Bounds on the magnetization of the Hubbard model on the chain at n = 1

Spin-½ electrons move on an infinite one-dimensional lattice. The bonds are j–(j+1). Each site has two bonds.

  H = −Σ_bonds t T_ij + Σ_sites (U/2) q_i²,

with T_ij = Σ_σ (c†_iσ c_jσ + h.c.) and q_i = n_i − 1. Here t = 1 and U = 3. There is n = 1 electron per site. Let m be twice the total Sᶻ per site, and e(m) the lowest energy per site at that m. How large can m be in a ground state, with and without a field term −b m?

Bounds are rounded outwards (lower ones down, upper ones up), and the lines' intercepts down; a tiny safety margin can shift even round values. Percentages come from the printed numbers, and the percentage of saturation is rounded up.

Lower bounds come from Anderson's argument. In a symmetry-averaged state equivalent terms have equal means, so one cell of H − 2bSᶻ has the same mean as any cluster operator h with the same total coefficient for each type of term. That mean is at least the lowest level of h over all particle numbers. The coefficients are optimized on the sites 0 1 2 3, and then on 0 1 2 3 4 5 6, there with T_ij and S_i·S_j allowed on further pairs (S_i the spin at i), in 3 s a point. Upper bounds are from matrix-product states of bond dimension up to 56. The gap between the two is given relative to the energy 0.6899 that the lowest trial state gains over uncorrelated sites, filled at random so as to minimize just the on-site terms. These have energy 0.

At m = 1/5, with sites numbered from 1 as listed, the coefficients on four sites, at b = 0.51, round to
  h = −0.53(T_12 + T_34)/2 − 0.47 T_23 + 0.06(q_1² + q_4²)/2 + 1.44(q_2² + q_3²)/2 − 0.29(Sᶻ_1 + Sᶻ_4)/2 − 0.73(Sᶻ_2 + Sᶻ_3)/2.
With 0, 1, 2, … electrons the lowest levels are about 1.50, 0.07, −0.58, −0.816, −0.838, −0.816, −0.58, 0.07, 1.50. The proved minimum gives e ≥ −0.8381 + 0.51 × 0.2 = −0.7361. A separate certificate, not shown, has less rounded coefficients, and its own minimum over all particle numbers gives −0.7359.

At m = 2/3, the coefficients on four sites, at b = 1.1, round to
  h = −0.5(T_12 + T_34)/2 − 0.5 T_23 + 0.11(q_1² + q_4²)/2 + 1.39(q_2² + q_3²)/2 − 0.55(Sᶻ_1 + Sᶻ_4)/2 − 1.65(Sᶻ_2 + Sᶻ_3)/2.
The levels are about 1.50, −0.15, −0.88, −1.02, −1.100, −1.02, −0.88, −0.15, 1.50. The proved minimum gives e ≥ −1.1001 + 1.1 × 2/3 ≥ −0.3668. A separate certificate with less rounded coefficients gives −0.3654.

The table's other lower bounds, including all those on 7 sites, come from separate certificates that are not shown. Unless stated otherwise, what follows uses the better lower bound in each row. Full polarization is m = 1. Each certificate holds at every m, as a line of slope b below e(m).
m | lower bound, 4 sites | lower bound, 7 sites | upper bound | gap | the better bound's line
0 | −0.8145 | −0.7170 | −0.6899 | 3.9% | −0.717
1/5 | −0.7359 | −0.6790 | −0.6507 | 4.1% | −0.7706 + 0.458m
1/3 | −0.6610 | −0.6074 | −0.5855 | 3.2% | −0.8074 + 0.6m
1/2 | −0.5479 | −0.4860 | −0.4691 | 2.4% | −0.9225 + 0.873m
3/5 | −0.4385 | −0.3962 | −0.3853 | 1.6% | −0.9452 + 0.915m
2/3 | −0.3654 | −0.3346 | −0.3252 | 1.4% | −0.9573 + 0.934m
The fully polarized state is a single product state, with e(1) = 0 exactly.

Without a field, no line may lie above a trial energy at the ground state's m. Here the state with m = 0 reaches −0.6899, so m ≤ (−0.6899 + 0.7706)/0.458 ≤ 0.18. That is 18% of saturation at most. The lattice is bipartite with equal sublattices and half filled, so by Lieb's theorem finite periodic samples of even length have singlet ground states. By convexity and spin reversal e(0) is the minimum, so full polarization costs at least 0.0000 + 0.6899 = 0.6899 and at most 0.0000 + 0.7170 = 0.717 per site. To beat the state with m = 2/3, saturation needs b ≥ (0.0000 + 0.3252)/(1/3) ≥ 0.975.

In a field, m minimizes e − bm. A line a + sm and a trial value Φ of e − bm then require a + (s − b)m ≤ Φ.
  At b = 0.2 the state with m = 1/5 reaches −0.6907, so m ≤ (−0.6907 + 0.8074)/(0.6 − 0.2) ≤ 0.30.
  At b = 0.4 the state with m = 1/5 reaches −0.7307, so m ≥ (−0.7307 + 0.7170)/(0 − 0.4) ≥ 0.03 and m ≤ (−0.7307 + 0.8074)/(0.6 − 0.4) ≤ 0.39.
  At b = 0.6 the state with m = 1/3 reaches −0.7855, so m ≥ (−0.7855 + 0.7170)/(0 − 0.6) ≥ 0.11 and m ≤ (−0.7855 + 0.9225)/(0.873 − 0.6) ≤ 0.51.
  At b = 0.7 the state with m = 1/2 reaches −0.8191, so m ≥ (−0.8191 + 0.7706)/(0.458 − 0.7) ≥ 0.20 and m ≤ (−0.8191 + 0.9452)/(0.915 − 0.7) ≤ 0.59.

Convexity also brackets the field that holds a given m between chords:
  m = 1/5: b ≥ (−0.6790 + 0.6899)/0.2 ≥ 0.05 and b ≤ (−0.4691 + 0.6790)/0.3 ≤ 0.70
  m = 1/3: b ≥ (−0.6074 + 0.6507)/(2/15) ≥ 0.32 and b ≤ (−0.4691 + 0.6074)/(1/6) ≤ 0.83
  m = 1/2: b ≥ (−0.4860 + 0.5855)/(1/6) ≥ 0.59 and b ≤ (−0.3252 + 0.4860)/(1/6) ≤ 0.97
  m = 3/5: b ≥ (−0.3962 + 0.4691)/0.1 ≥ 0.72 and b ≤ (0.0000 + 0.3962)/0.4 ≤ 1.00
  m = 2/3: b ≥ (−0.3346 + 0.4691)/(1/6) ≥ 0.80 and b ≤ (0.0000 + 0.3346)/(1/3) ≤ 1.01